Bazley's bounds for two particles on a 4-sphere, with inverse-quartic repulsion

Two spin-½ fermions on the surface of a 4-sphere in ℝ⁵ have H = −½(∇₁² + ∇₂²) + V, with V = 5/r⁴ along the chord r, for unit radius. E is the lowest level of symmetry ³Pᵉ, whose states are functions of r times x₁y₂ − x₂y₁.

Bounds are rounded outwards (lower ones down, upper ones up); a tiny safety margin can shift even round values. Gaps come from the printed numbers.

Write the state as f(r) times the free state with orbital momenta 1 and 1. On f, H = 4 + K + V, and means ⟨…⟩ have the weight r⁵(4 − r²)² on [0, 2]. Here Krᵏ = ¼k(k + 10) rᵏ − k(k + 4) rᵏ⁻², so Kr² = −12 + 6r². ⟨Krᵏ⟩ = 0 gives ⟨r⁻⁴⟩ = 5/8, ⟨r⁻²⟩ = 5/8, ⟨r²⟩ = 2, ⟨r⁴⟩ = 32/7, ⟨r⁶⟩ = 80/7 and ⟨r⁸⟩ = 640/21.

K has eigenfunctions f₀ = 1 and f₁ = 1 − (1/2)r², at 0 and 6, and ⟨f₁²⟩ = ⟨1 − r² + (1/4)r⁴⟩ = 1 − 2 + 8/7 = 1/7. If P projects on the first n, Schwarz's inequality gives Bazley's V ≥ P(PV⁻¹P)⁻¹P. K plus this smaller operator is an n × n matrix with all other levels untouched, so its levels are lower bounds. V⁻¹ = r⁴/5 needs
⟨f₀|r⁴|f₀⟩ = ⟨r⁴⟩ = 32/7
⟨f₀|r⁴|f₁⟩ = ⟨r⁴ − (1/2)r⁶⟩ = 32/7 − 40/7 = −8/7
⟨f₁|r⁴|f₁⟩ = ⟨r⁴ − r⁶ + (1/4)r⁸⟩ = 32/7 − 80/7 + 160/21 = 16/21.
Normalized, V⁻¹ ≈ [[0.9143, −0.6047], [−0.6047, 1.067]], which is inverted before rounding.
n = 1 gives the level 5/(32/7) ≈ 1.094 < 6, so E − 4 ≥ 1.093.
For n = 2, inverting and adding K gives [[1.750, 0.992], [0.992, 7.500]], with lowest eigenvalue 4.625 − √(2.875² + 0.992²) ≈ 1.584 < 14, so E − 4 ≥ 1.583.

From above, ⟨1/r⁴ − (1/2)/r²⟩ = 5/8 − 5/16 = 5/16 and ⟨1/r⁴ − 1/r² + 1/4⟩ = 5/8 − 5/8 + 1/4 = 1/4 give the Ritz matrix [[3.125, 4.134], [4.134, 14.750]], with lowest eigenvalue 8.9375 − √(5.8125² + 4.134²) ≈ 1.805. Here are the bounds on E − 4, with gaps relative to V's shift of this level, about 1.73.
n | lower | upper | gap
1 | 1.093 | 3.126 | 118%
2 | 1.583 | 1.805 | 13%
4 | 1.7257 | 1.7325 | 0.39%
8 | 1.73117 | 1.73164 | 0.027%
16 | 1.7313434 | 1.7313453 | 0.00011%
32 | 1.7313443063 | 1.7313443085 | 1.3×10⁻⁷%
Altogether 5.7313443063 ≤ E ≤ 5.7313443085.